Two-sided bounds on the π ionization energies of diaminomaleonitrile

Diaminomaleonitrile, C₄H₄N₄, has the SMILES N#C/C(N)=C(/N)C#N, whose order numbers its heavy atoms. It is held planar, with these (y, z) in Å and their images under y → −y: N1 (−2.05, −2.34), C2 (−1.41, −1.37), C3 (−0.69, −0.14), N4 (−1.47, 1.00), H on N4 (−1.07, 1.93), H on N4 (−2.47, 0.93). Ĥ is the Coulomb Hamiltonian of 10 π electrons (46 more are frozen) in 8 orbitals: π₁² π₂² π₃² π₄² π₅² of Hartree–Fock (RHF) in cc-pVDZ, and the 3 virtual π combinations closest to the STO-3G space. Its rounded integrals define a finite-basis problem, not the continuum one. Energies are in eV, with totals counted from E(RHF) = −371.569 Eh. The Fock levels are π₁ −16.45 (24% each on C3 and C5), π₂ −14.19 (20% each on N4 and N6), π₃ −12.99 (20% each on N1 and N8), π₄ −12.62 (23% each on N4 and N6), π₅ −8.26 (22% each on C3 and C5), π₆ 4.13 (23% each on C3 and C5), π₇ 9.21 (27% each on C2 and C7) and π₈ 11.89 (20% each on C3 and C5). Percentages are uncertified weights of orbitals on atoms and, below, of vectors in excitations i → a of the RHF determinant (only the largest are listed).

ψ is the lowest of 600 ¹A₁ states (in C₂v). Bound the vertical ionization energies I₁ ≤ I₂ ≤ …, counted within each symmetry, to ²B₁ and ²A₂ states of C₄H₄N₄⁺ in the same orbitals, with trial spaces of up to n + 1 holes and n particles (1h, 2h1p, …) and sharp floors under higher levels. Bounds are rounded outwards. Widths are taken from the printed bounds; other table entries, intermediate steps and diagnostics use unrounded values.

As exceptions, the intervals for I + ε and comparisons between bounds come from the printed numbers. In the tables, the Ritz value θ₁ is an upper bound, and so is rounded up.

A converged Temple bound fixes ψ's energy at −2.1308. Counted from there, Ritz values θ_j are upper bounds on I_j. Let W be the Gram matrix of their residuals, with W₁₁ = σ₁². Let β_m be level m + 1, rounded down after an untimed diagonalization and proved by a Cholesky factorization, so that I_(m+1) ≥ β_m. If θ_m < β_m, the eigenvalues of the m×m matrix θ_j δ_jk − W_jk/√((β_m − θ_j)(β_m − θ_k)) are lower bounds on I₁ to I_m (Lehmann; Temple for m = 1).

²B₁ has 1176 states, beginning with 90% π₅ hole, 75% π₃ hole, 59% π₁ hole and 22% π₄ π₅ → π₆, and β₁ = 12.23, β₂ = 14.78 and β₃ = 16.84. The bare π₅ hole has θ = 8.262 + 2.131, and 25% of its variance is from 2h1p terms; its largest part is 7.4% π₃ π₄ π₅ → π₇ π₈. At 3h2p, θ₁ = 8.201, θ₂ = 12.471, W₁₁ = 5.282, W₂₂ = 7.710 and |W₁₂| = 0.8618. Temple gives I₁ ≥ 8.201 − 5.282/(12.23 − 8.201) > 6.88. For m = 2 the diagonal is 8.201 − 5.282/6.579 = 7.40 and 12.471 − 7.710/2.309 = 9.13, and the coupling 0.8618/√(6.579×2.309) = 0.221, so I₁ ≥ 7.37 and I₂ ≥ 9.15.
space | size | ms | θ₁ | σ₁ | I₁ ≥ (m = 1) | I₁ ≥ (m = 2) | I₁ ≥ (m = 3) | I₂ without β₁ | I₃ without β₂
1h | 3 | 5 | 10.40 | 7.25 | −18.22 | – | – | ≤ 15.13 | ≤ 18.58
2h1p | 40 | 4 | 9.67 | 6.33 | −5.97 | −21.84 | −114 | [1.97, 13.77] | [4.41, 16.54]
3h2p | 236 | 9 | 8.21 | 2.30 | 6.88 | 7.37 | 7.52 | [9.15, 12.48] | [10.71, 15.20]
4h3p | 640 | 49 | 8.14 | 1.66 | 7.45 | 7.70 | 7.80 | [11.70, 12.29] | [13.35, 14.86]
5h4p | 1015 | 160 | 8.081 | 0.325 | 8.055 | 8.065 | 8.068 | [12.197, 12.238] | [14.60, 14.80]
6h5p | 1156 | 210 | 8.0797 | 0.181 | 8.0717 | 8.0747 | 8.0759 | [12.2296, 12.2352] | [14.763, 14.787]
At 6h5p, m = 3 is 2.1 times as tight as Temple.

²A₂ has 1176 states, beginning with 79% π₄ hole, 40% π₅² → π₆, 39% π₂ hole and 31% π₃ π₅ → π₆, and β₁ = 12.94, β₂ = 13.87 and β₃ = 17.02. The bare π₄ hole has θ = 12.617 + 2.131, and 23% of its variance is from 2h1p terms; its largest part is 9.5% π₃ π₅ → π₆. At 3h2p, Temple gives I₁ ≥ 12.048 − 2.832²/(12.94 − 12.048) ≈ 3.05.
space | size | ms | θ₁ | σ₁ | I₁ ≥ (m = 1) | I₁ ≥ (m = 2) | I₁ ≥ (m = 3) | I₃ without β₂
1h | 2 | 4 | 14.75 | 7.22 | – | – | – | –
2h1p | 40 | 5 | 13.52 | 6.14 | – | – | −18.98 | [3.65, 15.79]
3h2p | 234 | 9 | 12.05 | 2.83 | 3.05 | −11.41 | 3.58 | [11.42, 14.68]
4h3p | 640 | 47 | 11.91 | 1.80 | 8.76 | 9.49 | 11.18 | [12.84, 13.96]
5h4p | 1012 | 150 | 11.834 | 0.451 | 11.649 | 11.729 | 11.794 | [13.68, 13.90]
6h5p | 1156 | 210 | 11.832 | 0.230 | 11.783 | 11.805 | 11.821 | [13.864, 13.878]
At 5h4p, m = 3 is 4.6 times as tight as Temple. At 3h2p, m = 2 is 2.6 times looser than Temple.

The best bounds, including those from β, compare with Koopmans' theorem (ε is the Fock level, as rounded) as follows, for the distinct tabulated levels enclosed to within 2 eV:
state | largest part | I | width/I | Koopmans' −ε | I + ε
1 ²B₁ | 90% π₅ hole | [8.0759, 8.0797] | 0.047% | 8.26 | [−0.1841, −0.1803]
1 ²A₂ | 79% π₄ hole | [11.821, 11.832] | 0.093% | 12.62 | [−0.799, −0.788]
2 ²B₁ | 75% π₃ hole | [12.23, 12.2352] | 0.043% | 12.99 | [−0.7600, −0.7548]
3 ²A₂ | 39% π₂ hole | [13.87, 13.878] | 0.058% | – | –
3 ²B₁ | 59% π₁ hole | [14.78, 14.787] | 0.047% | 16.45 | [−1.670, −1.663]